Klein–Gordon levels of a spinless particle in the cut-off Coulomb potential, from both sides

In the continuum in three dimensions (ħ = c = 1, unit mass), (E − V)²ψ = (1 − ∇²)ψ with V = −0.8/(r + 10). Bound the lowest positive E for ℓ = 0, ℓ = 1 and ℓ = 2. Errors are relative to the binding energy 1 − E.

Bounds are rounded outwards (lower ones down, upper ones up). Errors come from the printed numbers.

In each sector, and for any φ(r), completing a square gives 1 − ∇² ≥ M = 1 + φ′ + (2ℓ + 2)φ/r − φ². A solution needs (E − V)² ≥ M somewhere, and V ≤ 0, so E ≥ inf L with L = V + √M. From above, a trial energy E < 1 is at or above the level once ⟨(E − V)²⟩ ≥ 1 + ⟨p²⟩ in some state, so any reduced radial function u gives E ≤ ⟨V⟩ + √(1 + ⟨p²⟩ − ⟨V²⟩ + ⟨V⟩²). From a simple start, and with coefficients from convex optimization, each step adds the term that does best and can be rounded and proved in interval arithmetic, with near ties going to the shorter formula. A few of the others, picked by rank, are compared with it, using unrounded and uncertified optima. The tables give L at a few radii, the lower bound's error, and the time to round and prove it. Errors are measured from the middle of a validated node count's interval.

Take ℓ = 0.
1. With φ = 0.14, M = 0.28/r + 0.9804 and L ≥ 0.963, tightest at r ≈ 7.1.
2. Adding r e^(−0.05r) removes 92% of the error. That gain would be 96% as large with r/(400 + r²) and 36% with r/√(2500 + r²). With φ = 0.027 + 0.01875r e^(−0.05r), M = 0.054/r + 0.999271 + 0.05625e^(−0.05r) − 0.00195r e^(−0.05r) − 0.0003515625r²e^(−0.1r) and L ≥ 0.96689, tightest at r ≈ 4.2 and 13.
3. Adding r/(5 + r) removes 46% of the error. That gain would be 71% as large with r e^(−r) and 18% with r/(4 + r²). The constant drops out. With φ = 0.011r e^(−0.05r) + 0.1093r/(5 + r), M = 1 + 0.033e^(−0.05r) − 0.00055r e^(−0.05r) − 0.000121r²e^(−0.1r) + 0.3279/(5 + r) − 0.0024046r²e^(−0.05r)/(5 + r) − 0.1093r/(5 + r)² − 0.01194649r²/(5 + r)² and L ≥ 0.96705, tightest at r ≈ 2.6 and 11.
4. Adding r/(20 + r) removes 75% of the error. That gain would be 93% as large with r/√(2500 + r²) and under 1% with r/√(1 + r²). With φ = 0.004r e^(−0.05r) + 0.127r/(5 + r) + 0.097r/(20 + r), φ′ + 2φ/r = 0.0002(60 − r)e^(−0.05r) + 0.127(15 + 2r)/(5 + r)² + 0.194(30 + r)/(20 + r)² and L ≥ 0.967192, tightest at r ≈ 5.3 and 15.
A node count gives 0.9672400 < E < 0.9672401.
step | L(2) | L(5.1) | L(9.3) | L(15) | L(20) | error | time
1 | 0.9918 | 0.9645 | 0.9638 | 0.9675 | 0.9705 | 13% | 10 ms
2 | 0.96894 | 0.96695 | 0.96702 | 0.96699 | 0.96796 | 1.1% | 60 ms
3 | 0.96708 | 0.96715 | 0.96709 | 0.96721 | 0.96800 | 0.58% | 0.1 s
4 | 0.967658 | 0.967197 | 0.967220 | 0.967193 | 0.967290 | 0.15% | 0.1 s
u = r e^(−0.14r) has ⟨p²⟩ = 0.0196, ⟨V⟩ ≈ −0.041786 and ⟨V²⟩ ≈ 0.001874, so the root is about 1.009689 and E ≤ 0.96791 (2.0%). u = r e^(−0.186√(r² + 64)) has ⟨p²⟩ ≈ 0.01897137, ⟨V⟩ ≈ −0.04214138 and ⟨V²⟩ ≈ 0.00187618, so the root is about 1.00939144 and E ≤ 0.967251 (0.033%). The Schrödinger level, near 0.9673324 with its rest mass, is too high by about 0.28%.

Take ℓ = 1. As V ≥ −0.8/r, N = ½ + √(2.25 − 0.64) ≈ 1.76886 gives E ≥ N/√(N² + 0.64) ≥ 0.9111 (312%).
1. With φ = 0.14, M = 0.56/r + 0.9804 and L ≥ 0.9768, tightest at r ≈ 14.
2. Adding 1/(10 + r) removes 94% of the error. That gain would be 99.6% as large with e^(−0.1r). With φ = 0.207 − 1.88/(10 + r), M = 0.828/r + 0.957151 − 7.52/(r(10 + r)) + 0.77832/(10 + r) − 1.6544/(10 + r)² and L ≥ 0.978333, tightest at r ≈ 14 and ∞.
3. Adding r/(20 + r) removes 95% of the error. That gain would be 99% as large with r/√(100 + r²). With φ = 0.244 − 2.395/(10 + r) − 0.03974r/(20 + r), φ′ + 4φ/r = 0.976/r − 2.395(40 + 3r)/(r(10 + r)²) − 0.15896(25 + r)/(20 + r)² and L ≥ 0.9784212, tightest at r ≈ 8.6 and 21.
A node count gives 0.97842584 < E < 0.97842585.
step | L(5) | L(11) | L(17) | L(25) | L(40) | error | time
1 | 0.9918 | 0.9774 | 0.9770 | 0.9785 | 0.9812 | 7.5% | 20 ms
2 | 0.97963 | 0.978360 | 0.978354 | 0.978424 | 0.978483 | 0.43% | 60 ms
3 | 0.9784837 | 0.9784233 | 0.9784227 | 0.9784227 | 0.9784503 | 0.022% | 0.2 s
u = r² e^(−0.13r) has ⟨p²⟩ = 0.0169, ⟨V⟩ ≈ −0.029706 and ⟨V²⟩ ≈ 0.000955, so the root is about 1.008379 and E ≤ 0.97868 (1.2%). u = r² e^(−0.17√(r² + 144)) has ⟨p²⟩ ≈ 0.01834003, ⟨V⟩ ≈ −0.03067021 and ⟨V²⟩ ≈ 0.00099877, so the root is about 1.00909956 and E ≤ 0.9784294 (0.016%).

Take ℓ = 2. As V ≥ −0.8/r, N = ½ + √(6.25 − 0.64) ≈ 2.86854 gives E ≥ N/√(N² + 0.64) ≥ 0.9632 (145%).
1. With φ = 0.13, M = 0.78/r + 0.9831 and L ≥ 0.98422, tightest at r ≈ 23.
2. Adding 1/(10 + r) removes 97% of the error. That gain would be 96% as large with r/√(400 + r²). With φ = 0.1729 − 1.6/(10 + r), M = 1.0374/r + 0.97010559 − 9.6/(r(10 + r)) + 0.55328/(10 + r) − 0.96/(10 + r)² and L ≥ 0.984938, tightest at r ≈ 23 and ∞.
3. Adding 1/(20 + r) removes 96% of the error. That gain would be 98% as large with r/(25 + r²). With φ = 0.1722 − 1.873/(10 + r) + 0.37132/(20 + r), M = 1.0332/r + 0.97034716 − 11.238/(r(10 + r)) + 0.6450612/(10 + r) + 2.22792/(r(20 + r)) − 0.127882608/(20 + r) − 1.635129/(10 + r)² + 1.39096472/((10 + r)(20 + r)) − 0.5091985424/(20 + r)² and L ≥ 0.98496076, tightest at r ≈ 14 and 31.
A node count gives 0.984961604 < E < 0.984961605.
step | L(10) | L(18) | L(26) | L(36) | L(50) | error | time
1 | 0.99010 | 0.98456 | 0.98431 | 0.98499 | 0.98602 | 4.9% | 20 ms
2 | 0.985236 | 0.984951 | 0.984941 | 0.984956 | 0.984969 | 0.16% | 70 ms
3 | 0.98496758 | 0.98496118 | 0.98496096 | 0.98496110 | 0.98496467 | 0.0056% | 0.2 s
u = r³ e^(−0.13r) has ⟨p²⟩ = 0.0169, ⟨V⟩ ≈ −0.0233337 and ⟨V²⟩ ≈ 0.0005864, so the root is about 1.0083938 and E ≤ 0.985061 (0.66%). u = r³ e^(−0.149√(r² + 225)) has ⟨p²⟩ ≈ 0.01603995, ⟨V⟩ ≈ −0.02300813 and ⟨V²⟩ ≈ 0.00056270, so the root is about 1.00797154 and E ≤ 0.9849635 (0.013%).

Without the node counts, the best bounds above put the steps from one of these levels to the next between 0.011170 and 0.011238, and between 0.006531 and 0.006543.